A particle in a floor plan of 15 rectangles

· · · A B ·
C D E F G H
I J K L · ·
· M N O · ·

The columns are 2, 3, 1, 2, 1 and 2 wide, and the rows, from the top, 1, 4, 4 and 4 high. Bound the lowest eigenvalue λ of the continuum −∇² in the lettered region, with ψ = 0 on its walls. Which shared edges matter most to the lower bound?

Bounds are rounded outwards (lower ones down, upper ones up). Gaps and losses come from the printed bounds.

Enlarging the region lowers λ, so the enclosing 11×13 box gives λ ≥ π²(1/121 + 1/169) ≥ 0.1399. Rounding it into a disc of the same area 103 also lowers it (Faber–Krahn), so λ ≥ 2.4048²π/103 ≥ 0.1763. Along a wall-to-wall chord of length ℓ, the kinetic energy is at least π²/ℓ² per unit probability. Summed over the axis-parallel chords through a point, 1/ℓ² is 1/169 + 1/121 = 290/20449 in F; 1/144 + 1/121 = 265/17424 in D and E; 1/169 + 1/64 = 233/10816 in L; 1/144 + 1/64 = 13/576 in J and K; 1/121 + 1/64 = 185/7744 in C; 1/64 + 1/64 = 1/32 in I; and no less in A, B, G, H, M, N and O. So λ ≥ 290π²/20449 ≥ 0.1399.

The inscribed 8×8 rectangle CDEFIJKL gives λ ≤ π²/32 ≤ 0.3085. A better trial state mixes the normalized ground states of four rectangles, each extended by zero: u₁ on CDEFIJKL (8×8, level 0.3085), u₂ on DEFJKLMNO (6×12, level 0.3427), u₃ on CDEFGH (11×4, level 0.6985) and u₄ on ABFG (3×5, level 1.492). Where they overlap, (∫uᵢuⱼ, ∫∇uᵢ·∇uⱼ) is (0.722, 0.161) for u₁u₂; (0.522, 0.124) for u₁u₃; (0.0906, −0.0572) for u₁u₄; (0.310, 0.0467) for u₂u₃; (0.0802, −0.0488) for u₂u₄; (0.511, 0.244) for u₃u₄. These are rounded to the safe side, and ψ = 10u₁ + 7u₂ + u₃ + u₄ has ∫ψ² ≥ 270.8168 and ∫|∇ψ|² ≤ 74.1674, so λ ≤ 0.2739.

Hersch's method gives each shared edge its own number p, and adds p∫ψ² over that edge to the energy on one side and −p∫ψ² on the other, which changes nothing in total. Each rectangle then separates into intervals with these Robin coefficients at their ends (∞ at walls), and λ is at least the lowest rectangle's level. The table gives each interval's two coefficients and its ground state, with rounded constants and coordinates measured within the rectangle, and adds up the exact levels, each rounded down.

rectangle | x ends: ground state | y ends: ground state | level ≥
A | (∞, 0.41): sin(0.983x) | (−1.23, ∞): sinh(0.850(1−y)) | 0.966 − 0.723 = 0.243
B | (−0.41, ∞): sin(1.26(1−x)) | (−1.41, ∞): sinh(1.16(1−y)) | 1.575 − 1.336 = 0.239
C | (∞, −0.39): sin(0.397x) | (−0.14, ∞): sin(0.275(4−y)) | 0.157 + 0.075 = 0.232
D | (0.39, 0.06): cos(0.342x − 0.85) | (−0.07, ∞): sin(0.342(4−y)) | 0.116 + 0.117 = 0.233
E | (−0.06, 0.16): cos(0.296x + 0.20) | (−0.02, ∞): sin(0.380(4−y)) | 0.087 + 0.144 = 0.231
F | (−0.16, 0.55): sin(0.291(2−x) + 0.49) | (0.1, 1.23): sin(0.382(4−y) + 0.30) | 0.084 + 0.145 = 0.229
G | (−0.55, 0.73): sinh(0.457(1−x) + 0.74) | (∞, 1.41): sin(0.674y) | −0.210 + 0.454 = 0.244
H | (−0.73, ∞): sinh(0.615(2−x)) | (∞, ∞): sin(πy/4) | −0.379 + 0.616 = 0.237
I | (∞, −0.49): sin(0.122x) | (∞, 0.14): sin(0.466y) | 0.014 + 0.216 = 0.230
J | (0.49, 0.1): cos(0.386x − 0.90) | (0.37, 0.07): cos(0.287y − 0.91) | 0.148 + 0.082 = 0.230
K | (−0.1, 0.33): cos(0.428x + 0.23) | (0.23, 0.02): cos(0.223y − 0.80) | 0.182 + 0.049 = 0.231
L | (−0.33, ∞): sin(0.488(2−x)) | (0.19, −0.1): sin(0.0559y + 0.29) | 0.238 + 0.003 = 0.241
M | (∞, 0.09): sin(0.575x) | (∞, −0.37): sinh(0.315y) | 0.330 − 0.100 = 0.230
N | (−0.09, 0.36): cos(0.467x + 0.19) | (∞, −0.23): sin(0.121y) | 0.217 + 0.014 = 0.231
O | (−0.36, ∞): sin(0.446(2−x)) | (∞, −0.19): sin(0.207y) | 0.198 + 0.042 = 0.240

Hence λ ≥ 0.229, set by F. Subdividing tightens this. Each row below uses the optimal p on its grid for the lower bound, and Rayleigh–Ritz with piecewise biquadratic functions for the upper one. Graded parts grow as 1:3:5:… from both ends.

parts per side | numbers p | functions | lower | upper | gap/upper | time
1 | 20 | 41 | 0.232 | 0.249 | 6.8% | 10 ms
2 equal | 100 | 201 | 0.2380 | 0.2461 | 3.3% | 20 ms
4 equal | 440 | 881 | 0.2415 | 0.2454 | 1.6% | 50 ms
8 equal | 1840 | 3681 | 0.2433 | 0.2451 | 0.73% | 0.2 s
8 graded | 1840 | 3681 | 0.24406 | 0.24490 | 0.34% | 0.2 s
16 graded | 7520 | 15041 | 0.24462 | 0.24487 | 0.10% | 1.0 s

The certificate's 0.229 closes 77% of the gap between Faber–Krahn's 0.1763 and the upper bound 0.24487.

The undivided rectangles give 0.2329 with optimal p. Here one edge at a time is held at p = 0, a plain Neumann cut, and the others are re-optimized.

edge | size of its best p | λ ≥ | loss
I–J | 0.49 | 0.1852 | 0.0477
K–L | 0.34 | 0.1951 | 0.0378
J–M | 0.37 | 0.2107 | 0.0222
F–G | 0.56 | 0.2122 | 0.0207
C–D | 0.39 | 0.2146 | 0.0183
A–F | 1.23 | 0.2215 | 0.0114
N–O | 0.37 | 0.2239 | 0.0090
G–H | 0.73 | 0.2241 | 0.0088
J–K | 0.10 | 0.2241 | 0.0088
E–F | 0.16 | 0.2251 | 0.0078
B–G | 1.41 | 0.2296 | 0.0033
D–J | 0.07 | 0.2300 | 0.0029
K–N | 0.23 | 0.2305 | 0.0024
D–E | 0.06 | 0.2315 | 0.0014

No other edge costs more than the last row. The largest p, 1.41 at B–G, isn't the most needed: its two rectangles hold 0.5% of the best trial state, and those of I–J hold 39%.